Classical Heisenberg spins on the double hcp lattice, with J₁, J₁′, J₁″, J₂ and J₄′

The infinite double hcp lattice has sites (0,0,0), (0,0,2) of type A and (0,1,−1), (1,0,1) of type B, repeated with periods (1,1,0), (−1,2,0) and (0,0,4), with metric R² = x² + xy + y² + 2z². Each site has a classical unit vector S in three dimensions, and H = Σ J Sᵢ·Sⱼ, counting each pair once, with couplings labelled by symmetry class.

class | R² | example | pairs per site
1 | 3 | (0,0,0) to (1,0,1), A–B | 3
1′ | 3 | (0,0,0) to (1,1,0), A–A | 3/2
1″ | 3 | (1,0,1) to (0,2,1), B–B | 3/2
2 | 6 | (0,0,0) to (0,2,1), A–B | 3
4′ | 9 | (0,0,0) to (3,0,0), A–A | 3/2

Bound the ground-state energy per site, E₀, for (J₁, J₁′, J₁″, J₂, J₄′) = (−5, −3, 1, 2, 1), (−20, −11, 9, 11, 7), (−10, −10, 9, 2, −1) and (4, −2, 4, −2, 1).

Decimal bounds are rounded outwards (lower ones down, upper ones up). Gaps come from the printed bounds.

The Luttinger–Tisza method relaxes |S| = 1 on every site to ⟨|S|²⟩ = 1 on average. The energy is then a quadratic form in Fourier modes, so E₀ ≥ min λ(k), where λ is the lowest eigenvalue of Λ = ½ Σ J e^(ik·r), summed over the separations r from one sublattice to another. Here k·r = ux + vy + wz, and the sublattices are those of (0,0,0), (0,0,2), (1,0,1) and (0,1,−1). The nonzero upper entries are
Λ₁₁ = Λ₂₂ = J₁′(cos(2u−v) + cos(u+v) + cos(u−2v)) + J₄′(cos 3u + cos(3u−3v) + cos 3v)
Λ₁₃ = (1/2)J₁(e^(i(u+w)) + e^(i(−v+w)) + e^(i(−u+v+w))) + (1/2)J₂(e^(i(2u−2v+w)) + e^(i(2v+w)) + e^(i(−2u+w)))
Λ₁₄ = (1/2)J₁(e^(i(u−v−w)) + e^(i(v−w)) + e^(i(−u−w))) + (1/2)J₂(e^(i(2u−w)) + e^(i(−2v−w)) + e^(i(−2u+2v−w)))
Λ₂₃ = (1/2)J₁(e^(i(u−w)) + e^(i(−v−w)) + e^(i(−u+v−w))) + (1/2)J₂(e^(i(2u−2v−w)) + e^(i(2v−w)) + e^(i(−2u−w)))
Λ₂₄ = (1/2)J₁(e^(i(u−v+w)) + e^(i(v+w)) + e^(i(−u+w))) + (1/2)J₂(e^(i(2u+w)) + e^(i(−2v+w)) + e^(i(−2u+2v+w)))
Λ₃₃ = Λ₄₄ = J₁″(cos(2u−v) + cos(u+v) + cos(u−2v))

Symmetric points of the zone, with some exact eigenvalues, are:
k₁ = (0°, 0°, 0°): 3J₁″, 3J₁′ + 3J₄′, and two more
k₂ = (0°, 0°, 45°)
k₃ = (120°, 0°, 0°): −3J₁″/2 (×2), (6J₄′ − 3J₁′)/2 (×2)
k₄ = (60°, −60°, 0°): −J₁′ − J₄′, −J₁″, and two more
k₅ = (120°, 0°, 45°): −3J₁″/2 (×2), (6J₄′ − 3J₁′)/2 (×2)
k₆ = (120°, 60°, 45°)

For (−5, −3, 1, 2, 1), in terms of each class's mean C = ⟨Sᵢ·Sⱼ⟩, the energy per site is E = −15C₁ − (9/2)C₁′ + (3/2)C₁″ + 6C₂ + (3/2)C₄′ ≥ −57/2. A squared sum of the spins a, b, c, … of a cluster is never negative, and averaging it over the cluster's symmetry images constrains these means. Brackets give the classes of its pairs. Elaborate squares can do better than simple ones, but are listed only where they match the best bound from λ.
On the regular tetrahedron a (0,0,0), b (0,−1,1), c (1,0,1), d (−1,1,1) [ab, ac, ad in class 1; bc, bd, cd in 1″], L₁ = ⟨|b + c + d − 2a|²⟩ = 7 − 12C₁ + 6C₁″ ≥ 0.
On the square a (0,0,0), b (1,1,0), c (−1,1,1), d (0,2,1) [ac, bd in 1; ab in 1′; cd in 1″; ad, bc in 2], ⟨|a − b − c + d|²⟩ = 4 − 4C₁ − 2C₁′ − 2C₁″ + 4C₂, so L₂ = 2 − 2C₁ − C₁′ − C₁″ + 2C₂ ≥ 0.
On the centred triangle a (0,0,0), b (3,0,0), c (1,1,0), d (0,3,0) [ac, bc, cd in 1′; ab, ad, bd in 4′], ⟨|a + b − c + d|²⟩ = 4 − 6C₁′ + 6C₄′, so L₃ = 2 − 3C₁′ + 3C₄′ ≥ 0. So E + 49/4 = (3/4)L₁ + 3L₂ + (1/2)L₃ ≥ 0.
In floating point, λ = −11.5623, −9.2942, −3/2, −10.6018, −3/2, −7.4215 at the symmetric points. The least found is −12.3513, at k = (24.3°, −24.3°, 0°). That is weaker than the bound so far. The eigenvector there would need |S|² = (1.31, 1.31, 0.69, 0.69) on the sublattices.
Lyons and Kaplan fix ⟨|S|²⟩ on each type of site, so a shift of Λ’s diagonal that sums to zero costs unit spins nothing. Adding 28/11 on A and −28/11 on B lifts the least λ to −11.9406, at k = (29.7°, −29.7°, 0°). A grid of N steps along each reciprocal period misses at most B(2π/N)²/8, where B sums bounds on Λ's second derivatives in those phases. With B = 2047/48, the grid N = 8192 (refined only where needed, in interval arithmetic) has the least λ = −11.9406, and so proves E₀ ≥ −11.9407, in 3 s.
Coplanar spins at azimuth k·r + φ on the site at r (one φ for each sublattice), with k = (29.7°, −29.7°, 0°), φ = (0°, 0°, −13°, 13°), all at polar angle 90° (as whenever none is given), have C = (0.73934, 0.34380, 0.34380, 0.11082, −0.32270) and E ≤ −11.9406. So −11.9407 ≤ E₀ ≤ −11.9406. Relative to the size of the upper bound, the gaps were 139% (bonds), 2.6% (squares) and 0.00084% (Lyons–Kaplan, all from the grid and rounding).

For (−20, −11, 9, 11, 7), E = −60C₁ − (33/2)C₁′ + (27/2)C₁″ + 33C₂ + (21/2)C₄′ ≥ −267/2.
On (0,0,0), (3,0,0), (0,3,0) [all pairs in class 4′], ⟨|a + b + c|²⟩ = 3 + 6C₄′, so L₄ = 1 + 2C₄′ ≥ 0.
On the sites of L₁, ⟨|b + c + d − a|²⟩ = 4 − 6C₁ + 6C₁″, so L₅ = 2 − 3C₁ + 3C₁″ ≥ 0.
On the tetrahedron a (0,0,0), b (1,0,1), c (−1,1,1), d (0,2,1) [ab, ac in 1; bc, bd, cd in 1″; ad in 2], L₆ = ⟨|a + b + c + 2d|²⟩ = 7 + 4C₁ + 10C₁″ + 4C₂ ≥ 0. So E + 1151/20 = (81/5)L₂ + (1/10)L₃ + (51/10)L₄ + (47/5)L₅ + (3/20)L₆ ≥ 0.
Here λ = −25.8054, −19.7901, −27/2, −55.8971, −27/2, −40.5362 at the symmetric points. The least found is −55.8971, at k₄. With B = 10519/48, the grids N = 8, 64, 8192 each have the least λ = −55.8971, and so prove E₀ ≥ −72.8, −56.17, −55.8972, in 1 s. The eigenvector at (120°, 60°, 0°) would need |S|² = (0.88, 0.88, 1.12, 1.12) on the sublattices.
Adding −13/2 on A and 13/2 on B lifts the least λ to −111/2, at k₄. With B = 10519/48, the grid N = 8192 has the least λ = −111/2, and so proves E₀ ≥ −55.5001, in 2 s.
Collinear spins with k = (−60°, 60°, 0°), φ = (0°, 0°, 60°, −60°) have C = (1/3, −1/3, −1/3, −1, −1/3) and E = −111/2. So −55.5001 ≤ E₀ ≤ −111/2. The gaps were 141% (bonds), 3.7% (squares), 0.72% (Luttinger–Tisza) and 0.00018% (Lyons–Kaplan, all from the grid and rounding).

For (−10, −10, 9, 2, −1), E = −30C₁ − 15C₁′ + (27/2)C₁″ + 6C₂ − (3/2)C₄′ ≥ −66.
On the tetrahedron a (0,0,0), b (1,1,0), c (−1,2,0), d (1,0,1) [ad, bd in 1; ab, ac, bc in 1′; cd in 2], L₇ = ⟨|2c + d − a − b|²⟩ = 7 − 4C₁ − 6C₁′ + 4C₂ ≥ 0. So E + 129/4 = (7/4)L₁ + L₅ + (3/2)L₇ + 6(1 − C₁′) + (3/2)(1 − C₄′) ≥ 0.
Here λ = −41.4187, −37.4674, −27/2, −17.8680, −27/2, −14.0997 at the symmetric points. The least found is −41.4187, at k₁. That is weaker than the bound so far. The eigenvector at (0°, 0°, 0°) would need |S|² = (1.78, 1.78, 0.22, 0.22) on the sublattices.
Adding 843/50 on A and −843/50 on B lifts the least λ to −30.3616, at k₁. With B = 313/4, the grid N = 8192 has the least λ = −30.3616, and so proves E₀ ≥ −30.3617, in 6 s.
Collinear spins with k = (0°, 0°, 0°), φ = (0°, 0°, 0°, 0°) have C = (1, 1, 1, 1, 1) and E = −27. Noncoplanar spins with k = (120°, 0°, 0°), φ = (0°, 180°, 180°, 0°) and polar angles (180°, 180°, 126.3°, 126.3°) have C = (0.592013, 1, 0.025719, 0.592013, 1) and E ≤ −30.3611. So −30.3617 ≤ E₀ ≤ −30.3611. The gaps were 117% (bonds), 6.2% (squares) and 0.0020% (Lyons–Kaplan).

For (4, −2, 4, −2, 1), E = 12C₁ − 3C₁′ + 6C₁″ − 6C₂ + (3/2)C₄′ ≥ −57/2.
On the sites of L₁, ⟨|a + b + c + d|²⟩ = 4 + 6C₁ + 6C₁″, so L₈ = 2 + 3C₁ + 3C₁″ ≥ 0.
On the sites of L₂, ⟨|a − b + c − d|²⟩ = 4 + 4C₁ − 2C₁′ − 2C₁″ − 4C₂, so L₉ = 2 + 2C₁ − C₁′ − C₁″ − 2C₂ ≥ 0.
On the regular tetrahedron a (2,−1,0), b (0,0,0), c (1,1,0), d (1,0,1) [ad, bd, cd in 1; ab, ac, bc in 1′], ⟨|a + b + c + d|²⟩ = 4 + 6C₁ + 6C₁′, so L₁₀ = 2 + 3C₁ + 3C₁′ ≥ 0.
On the tetrahedron a (1,−2,0), b (3,0,0), c (−1,2,0), d (1,0,1) [ad, bd, cd in 2; ab, ac, bc in a further class 6, with R² = 12], ⟨|a + b + c − 3d|²⟩ = 12 − 18C₂ + 6C₆, so 2 − 3C₂ + C₆ ≥ 0. On the regular hexagon a (2,−1,0), b (0,0,0), c (3,0,0), d (−1,2,0), e (2,2,0), f (0,3,0) [ab, ac, bd, ce, df, ef in 1′; ad, ae, bc, bf, cf, de in 4′; af, be, cd in 6], ⟨|a − b − c + d + e − f|²⟩ = 6 − 12C₁′ + 12C₄′ − 6C₆, so 1 − 2C₁′ + 2C₄′ − C₆ ≥ 0. Adding these two cancels C₆ and leaves L₁₁ = 3 − 2C₁′ − 3C₂ + 2C₄′ ≥ 0. So E + 23/2 = (21/8)L₈ + (15/8)L₉ + (1/8)L₁₀ + (3/4)L₁₁ ≥ 0.
Here λ = −5.1047, −4.1168, −6, −11.8078, −6, −9 at the symmetric points. The least found is −11.8078, at k₄. That is weaker than the bound so far. The eigenvector at (60°, −60°, 0°) would need |S|² = (0.76, 0.76, 1.24, 1.24) on the sublattices.
Adding −5/2 on A and 5/2 on B lifts the least λ to −23/2, at k₄.
Collinear spins with k = (180°, 0°, 0°), φ = (0°, 0°, 0°, 0°) have C = (−1/3, −1/3, −1/3, 1, −1/3) and E = −23/2. So E₀ = −23/2. The gaps were 148% (bonds) and 0 (squares).